Glauber dynamics of the hard-core gas on the triangular lattice with a site on every edge

Every site of the triangular lattice with a site on every edge (each corner site has 6 neighbours; each edge site has 2 neighbours) has a particle (●) or none (○). A configuration's weight has a factor 0 per bond with both ends occupied, 1/4 per particle on corner sites and 2/3 per particle on edge sites. At rate 1 each site is redrawn given the rest. Bound the generator's least nonzero decay rate Δ, for all large periodic systems whose sides are multiples of 6 cells.

All bounds and ranges are rounded outwards (lower limits down, upper ones up). The percentage width comes from the printed bounds.

Dobrushin's bound. A one-site difference between two coupled copies heals at rate 1. It spreads to a neighbour no faster than its influence, the total variation by which it changes that neighbour's law. So Δ ≥ 1 − Σ influence. Throughout, outside neighbours are treated as independent, even if shared or adjacent, which only adds cases. A site's law, as one neighbour (the partner) changes, with one row for each value of its odds:
other neighbours | odds ●:○ without the partner | P(●) if the partner is ●, ○ | influence
corner site:
●●●●● | 0:1 | 0, 0 | 0
○○○○○ | 1:4 | 0, 1/5 | 1/5
edge site:
● | 0:1 | 0, 0 | 0
○ | 2:3 | 0, 2/5 | 2/5
Here weighting corner and edge sites 49:20 multiplies each term by the neighbour's weight over the site's, and 1 − max((120/49)·2/5, (49/10)·1/5) gives Δ ≥ 0.02.

Pairs. Minus the generator is a sum H of projectors hₓ = 1 − (conditional average over site x), which commute unless adjacent, so H² ≥ H + Σ{h,h′} over bonds. Also {h,h′} ≥ −c(th + h′/t) for any t > 0, with c the two sites' maximal correlation given the rest. The largest distinct values:
their odds without each other | joint weights | c²
1:4, 2:3 | [[0,3], [8,12]] | 24²/(3·20·8·15) = 2/25
So c ≤ 0.2829. Then weighting corner and edge sites 26:15 multiplies each term by the neighbour's weight over the site's, and 1 − max((45/13)·0.2829, (52/15)·0.2829) gives Δ ≥ 0.0192.

The coefficient of h may depend on the other sites, which h leaves alone. An exact check shows {h,h′} + ah + a′h′ ≥ 0 with these a, listed by the site's odds without its partner, for partner ●, ○ (a dash where h vanishes):
edge site: 2:3 → –, 0.4899
corner site: 1:4 → –, 0.1633
Over its bonds, a site's a add up to 6·0.1633 = 0.9798 amid ○○○○○○ (corner); 2·0.4899 = 0.9798 amid ○○ (edge). The largest possible sum is 0.9798, so Δ ≥ 0.0202.

Clusters. A semidefinite program shares the products in H² among the bonds and the connected sets of k sites, so that each set's Σb{h,h′} + Σah is ≥ 0 for every boundary. Then Δ ≥ 1 − Σa, summed over the sets that contain a site.
k | shapes | boundary cases | Δ ≥ (each a constant) | Δ ≥ (each a depends on the neighbours) | unknowns in the latter | seconds
2 | 1 | 3 | 0.0202 | 0.0202 | 2 | 0.01
3 | 2 | 11 | 0.223 | 0.223 | 10 | 0.02
4 | 2 | 18 | 0.357 | 0.357 | 16 | 0.05
5 | 4 | 40 | 0.435 | 0.435 | 35 | 0.2
Without the positive products of non-neighbours, k = 5 gives 0.110.

Upper bound. Δ ≤ ⟨H²⟩/⟨H⟩ for any test function. Take Σεₓuₓ, with u = 1, 0 on ●, ○ and ε alternating in sign, of size 4:1 on corner and edge sites. With dₓ = hₓuₓ, the ratio is 1 + 2Σ_bonds Re(ε*ε′)⟨dd′⟩/Σ_sites |ε|²⟨d²⟩. Each average lies between its extremes over all boundary conditions of a surrounding patch:
patch | ⟨d²⟩ corner | ⟨d²⟩ edge | ⟨dd′⟩ | Δ ≤
8 sites (0.02 s) | 0.009 to 0.113 | 0.179 to 0.238 | 0.0032 to 0.0418 | 0.940
10 sites (0.03 s) | 0.0092 to 0.0519 | 0.179 to 0.238 | 0.0032 to 0.0418 | 0.901
14 sites (0.04 s) | 0.0092 to 0.0144 | 0.199 to 0.235 | 0.0033 to 0.0274 | 0.831
20 sites (0.6 s) | 0.0092 to 0.0115 | 0.23 to 0.235 | 0.00349 to 0.00474 | 0.812
Per cell, the last is 1 + (−48·0.00349)/(16·0.0115 + 3·0.235). So 0.435 ≤ Δ ≤ 0.812, a width of 46% of the upper bound.